Counting the vibrational levels of ¹³⁸Ba²⁺–⁴⁰Ar

Let ρ = r/(3.2 Å) > 0 be the scaled separation in ¹³⁸Ba²⁺–⁴⁰Ar, and u = 1/ρ. Without rotation, in cm⁻¹,

H = −B d²/dρ² + V, B = 0.05314, V = −4710u⁴ + 10850u⁶ − 42200u⁸ + 56300u¹⁰ − 29240u¹² + 5500u¹⁴.

B belongs to the reduced mass 30.98 daltons. V was fitted to counterpoise-corrected CCSD(T) energies in a diffuse triple-zeta basis from 2.6 to 7.1 Å (rms error 0.1% of the depth), so its coefficients are not the true long-range constants. The rounded numbers define H, whose continuum starts at 0.

Bound the number N of negative eigenvalues, and the scattering length of this model. All claims are about this model, not about experiment.

Bounds on the scattering length, and figures marked "at least" or "at most", are rounded outwards (lower ones down, upper ones up).

The substitution ψ(ρ) = ρφ(u) turns ⟨H⟩/B into ∫(φ′² + qφ²)du, where bound states have φ(0) = 0, and

q = V/(Bu⁴) ≈ −88630 + 204200u² − 794100u⁴ + 1059000u⁶ − 550200u⁸ + 103500u¹⁰.

The long tail is now a finite well, since q ≥ 0 beyond u ≈ 1.20742. Bargmann's bound is the integral of u|q| over that well, about 64607.59 − 108486.71 + 410092.8 − 598209.78 + 362348.64 − 82802.77 = 47549.77, so N ≤ 47549.

The curve Au⁶ − Cu⁴ is solvable at zero energy, by u·exp(−√(A/B)u²/2) times Laguerre polynomials, and gains a level each time C/√(AB) passes 3, 7, 11, …. It lies under V for A = 4400 and C = 7982, as 3272 + 6450u² − 42200u⁴ + 56300u⁶ − 29240u⁸ + 5500u¹⁰ ≥ 0. Then C/√(AB) = 522.00, so N ≤ 130.

By Sturm's oscillation theorem, N is the number of nodes of the solution of φ″ = qφ that decays into the repulsive wall; it need not vanish at u = 0. Enclose q between staircases and integrate from a point beyond which q ≥ 0. The higher staircase, started with φ = 0, raises H and can only lose nodes. The lower one, started with φ′ = 0, can only gain them. On 4 steps of 0.31, with the phase 0.31√(−q) of each step in units of π:

u | q at most | phase | nodes so far | q at least | phase | nodes so far
1.24 to 0.93 | 13200 | – | 0 | −78500 | 27.65 | 28
0.93 to 0.62 | −78400 | 27.63 | 28 | −86800 | 29.07 | 57
0.62 to 0.31 | −71900 | 26.46 | 54 | −78500 | 27.65 | 84
0.31 to 0 | −75400 | 27.10 | 81 | −88700 | 29.39 | 114

These staircases give 81 ≤ N ≤ 114. Once the two counts agree, no level crosses zero between the staircases, and the scattering length −3.2φ′(0)/φ(0) Å lies between theirs. Starting from u = 1.3:

steps | N | scattering length (Å) | time
16 | 97 to 106 | no bound | 70 ms
64 | 100 to 103 | no bound | 300 ms
256 | 101 to 102 | no bound | 20 ms
1024 | 101 to 102 | no bound | 100 ms
4096 | 101 | [−10208, −4513] | 400 ms
16384 | 101 | [−6935, −5737] | 1.5 s
65536 | 101 | [−6432, −6136] | 6.2 s

So ¹³⁸Ba²⁺–⁴⁰Ar has exactly 101 vibrational levels in this model. Bargmann's integral is 471 times that, and the solvable curve has 29 too many. The semiclassical count, the integer part of ∫√(−q)du/π + 1/4 = 101.952, is right. Gribakin and Flambaum's estimate of the length is −952.686 tan 101.4521116π = −6285 Å, which is not excluded. Some other isotopes, with 65536 steps:

pair | B | semiclassical | N | scattering length (Å)
¹³⁷Ba²⁺–³⁶Ar | 0.0578 | 97.77 | 97 | [−1019, −1004]
¹³⁸Ba²⁺–³⁶Ar | 0.0577 | 97.85 | 97 | [−1819, −1788]
¹³⁶Ba²⁺–³⁸Ar | 0.05549 | 99.78 | 99 | [−1101, −1085]
¹³⁸Ba²⁺–³⁸Ar | 0.0553 | 99.95 | 99 | [−5574, −5349]

Gaps and ratios use the printed bounds unless stated. Intermediate decimals and uncertified values are each rounded from full precision.